Stark shift of 1,1-difluoroethane at 50 kV/cm

Treat 1,1-difluoroethane (SMILES CC(F)F) as a rigid rotor with principal axes a, b and c, ignoring nuclear spin. Its calculated dipole (B3LYP/def2-SVPD) is 2.05 D along the a axis and 1.04 D along the c axis. With no angular momentum about the field, a state is a function of the field's direction n = (x, y, z) in the frame (a, b, c). In GHz, with its rounded rotational constants, a coupling of 0.5034 per D·kV/cm and L = −i n×∇ on the unit sphere,

H = 9.45 L_x² + 8.96 L_y² + 5.16 L_z² − 51.6x − 26.2z.

Bound its lowest eigenvalue E, and how well 50 kV/cm orients the dipole. All claims are about this model, not about experiment.

Bounds, including derived ones and any figure marked "at least", are rounded outwards (lower ones down, upper ones up), and the field term's minimum is rounded down. Gaps and percentages come from the printed bounds.

The field term alone gives E ≥ −57.8706. To use the kinetic energy, take Barta's bound E ≥ min Hψ/ψ with ψ = exp(k·n). The linear part of this local energy is (14.12k_x − 51.6)x + (18.41k_z − 26.2)z, when k_y = 0, and the rest is −9.45(n×k)_x² − 8.96(n×k)_y² − 5.16(n×k)_z². Cancelling the linear part, with k ≈ (3.65, 0, 1.42), proves E ≥ −138, worse than before. The better choice k = (1.44, 0, 0.65) has

Hψ/ψ ≈ −31.267x − 14.234z − 3.786x² + 16.773xz − 14.692y² − 18.579z².

Add 22.45(x² + y² + z² − 1), which is zero, and complete the squares:

18.66(x + 0.4493z − 0.8376)² + 7.758y² + 0.1022(z − 0.9008)² − 35.628.

Done in exact fractions, this gives E ≥ −35.63.

From above, k = (1.8, 0, 0.8) has |⟨n⟩| = coth 2|k| − 1/(2|k|) = 0.746921, with |k| = 1.96977, and energy (0.746921/1.96977)(7.06·1.8² + 9.205·0.8² − 51.6·1.8 − 26.2·0.8). Hence E ≤ −32.25.

For a convergent ladder, keep the spherical harmonics up to J, and within the rest replace the field term by its minimum, about −57.8706. That lowers H and leaves only shell J + 1 coupled; higher shells lie above 5.16(J + 2)(J + 3) − 57.8706. At J = 0 the coupled levels solve E = −51.6²/[3(−43.75 − E)] − 26.2²/[3(−39.46 − E)], the rest of shell 1 lies at −43.26, and the bound is the least of all these.

J | lower | Ritz (upper) | gap/|E| | time
0 | −62 | 0 | 191% | 5 ms
1 | −43 | −26 | 52% | 5 ms
2 | −33.1 | −31.8 | 4.0% | 5 ms
3 | −32.435 | −32.394 | 0.13% | 6 ms
4 | −32.42138 | −32.42061 | 0.0024% | 7 ms
5 | −32.421193 | −32.421184 | 2.8×10⁻⁵% | 7 ms
6 | −32.421192 | −32.421191 | 3.1×10⁻⁶% | 10 ms

So the exponentials miss E by 9.9% from below and 0.53% from above, and the ladder passes them at J = 2 and J = 3. Second-order perturbation theory, −(51.6²/14.12 + 26.2²/18.41)/3 = −75.3, is too low by at least 42. Harmonic libration about the field, with quanta 26.44 and 32.20, gives half their sum less 57.8706, or −28.55, too high by at least 3.8. Taken alone, the dipole along a gives [−28.347, −28.346] and the dipole along c gives [−9.2455, −9.2454]; their sum is too low by at least 5.1.

E is concave in the field, and its slope against the relative field is −√(51.6² + 26.2²)⟨cos⟩, for the angle between dipole and field. At 49.5 and 50.5 kV/cm it is at least −31.99045 and −32.85269, against at most −32.42119 midway. So (−31.99045 + 32.42119)/0.01 ≤ √(51.6² + 26.2²)⟨cos⟩ ≤ (−32.42119 + 32.85269)/0.01, and for 1,1-difluoroethane ⟨cos⟩ lies in [0.7443, 0.7457]. The last Ritz state has ⟨n⟩ = (0.683, 0, 0.301), uncertified, for a dipole along (0.892, 0, 0.453). The next eigenvalue of this H, 14.12 above E without a field, lies in [−4.235638, −4.235635] by the last row's matrices, which is 28.1855 to 28.1856 above it.

Gaps and ratios use the printed bounds unless stated. Intermediate decimals and uncertified values are each rounded from full precision. The comparisons with E use the table's best bounds, which are tighter than the worked exponentials'.